The third heavy-hole miniband of a GaAs/AlGaAs superlattice with five layers in 16.8 nm

At zero in-plane momentum, a heavy hole's envelope u(z) has H = −(d/dz) p (d/dz) + V, with p = (38.1/m) meV nm² for a relative mass m. These model layers repeat without end:

layer | material | d (nm) | V (meV) | m
1 | Al0.2Ga0.8As | 2 | 100 | 0.37
2 | GaAs | 7 | 0 | 0.35
3 | Al0.2Ga0.8As | 0.8 | 100 | 0.37
4 | GaAs | 5 | 0 | 0.35
5 | Al0.1Ga0.9As | 2 | 50 | 0.36

Enclose miniband 3 for all Bloch vectors, in meV.

All bounds are rounded outwards (lower ones down, upper ones up). Widths, gaps and percentages come from the printed bounds.

A free (Neumann) cut lets u jump, so it can only lower the levels. A hard (Dirichlet) one forces u = 0, and can only raise them. Neither leaves any dependence on the Bloch vector. Cutting all five interfaces leaves boxes with levels V + p(jπ/d)², from j = 0 if free and j = 1 if hard. Here p ≈ 103.0, 108.86, 103.0, 108.86, 105.8 and pπ²/d² ≈ 254.1, 21.93, 1588, 42.98, 261.1. Rounded outwards, the free levels start 0, 0, 21, 42 and the hard ones 22, 43, 88, 172.

Cutting through the middles of layers 1 and 3 leaves two wells.

between layers | lowest free levels ≥ | lowest hard levels ≤
1 and 3 | 8.8, 38.5, 91.1 | 16.0, 63.6, 142.6
3 and 1 | 13.2, 55.2 | 22.5, 82.3

Sorted, these put miniband 3 in [38.5, 63.6] and miniband 4 above 55.2, which doesn't separate them.

Each level is certified by a count. A layer's solution with end values u and w gives ⟨H − E⟩ = a(u² + w²) − 2buw, where q = √(|E − V|/p), a = pq cot qd and b = pq/sin qd (hyperbolic if E < V). Adding these forms gives an exact Schur complement, a cyclic matrix in which neighbouring interfaces couple by −b (the last by +b if u is antiperiodic). So the levels below E number Σ ⌊qd/π⌋, over layers with E > V, plus that matrix's negative pivots (Wittrick–Williams).

By Floquet theory the bottom of miniband 3 is the third periodic level. At E = 44.9, with p and q unrounded in the later columns:

layer | E − V | q | qd | a | b
1 | −55.1 | 0.7315 | 1.463 | 83.859 | 36.857
2 | 44.9 | 0.6422 | 4.496 | 15.394 | −71.587
3 | −55.1 | 0.7315 | 0.585 | 143.085 | 121.653
4 | 44.9 | 0.6422 | 3.211 | 1003.037 | −1005.470
5 | −5.1 | 0.2195 | 0.439 | 56.274 | 51.254

From the interface before layer 1, the diagonal is 140.133, 99.253, 158.479, 1146.122, 1059.311 and the corner entry −51.254. These rounded entries have pivots 140, 89.6, 101, 1000, 0.18, of the same signs as the exact ones, so the count is 2 + 0 = 2 and the bottom is above 44.9.

The top of miniband 3 is the third antiperiodic level. At E = 48.4:

layer | E − V | q | qd | a | b
1 | −51.6 | 0.7079 | 1.416 | 82.021 | 37.604
2 | 48.4 | 0.6668 | 4.668 | 3.254 | −72.659
3 | −51.6 | 0.7079 | 0.566 | 142.191 | 122.085
4 | 48.4 | 0.6668 | 3.334 | 372.604 | −379.609
5 | −1.6 | 0.1230 | 0.246 | 53.979 | 52.387

From the interface before layer 1, the diagonal is 136.000, 85.275, 145.445, 514.795, 426.583 and the corner entry 52.387. These rounded entries have pivots 136, 74.9, 74.9, 316, −1.8, of the same signs as the exact ones, so the count is 2 + 1 = 3 and the top is below 48.4.

Bisecting on the same count gives the levels for each choice of cut:

cut at | bottom ≥ | top ≤ | excess over the last row's width | time
every interface | 21 | 88 | 1859% | –
every barrier | 38.5 | 63.6 | 634% | 0.3 s
middle of layer 1 only | 43.86 | 49.78 | 73% | 62 ms on average
middle of layer 2 only | 20.7 | 49.4 | 739% | –
middle of layer 3 only | 41.2 | 57.4 | 374% | –
middle of layer 4 only | 21.0 | 58.4 | 994% | –
middle of layer 5 only | 44.29 | 49.15 | 42% | –
no cut | 44.91 | 48.33 | – | 74 ms

The free cut in layer 3 loses about 3.7 at the bottom. Adding γu² just after it and subtracting γu² just before it changes nothing in the uncut crystal, but makes the bound 43.71 at γ = −18, 44.90 at γ = −35 and 38.00 at γ = −70 meV nm. These γ are chosen from the uncut crystal's edge state, as about half, once and twice its p(du/dz)/u ≈ −35.2 there.

With no cut, the bottom is also at most 44.92 and the top at least 48.32, so the width lies in [3.40, 3.42]. Miniband 2 ends in [19.54, 19.55], so the gap below lies in [25.36, 25.38]. Miniband 4 starts in [66.30, 66.31], so the gap above lies in [17.97, 17.99].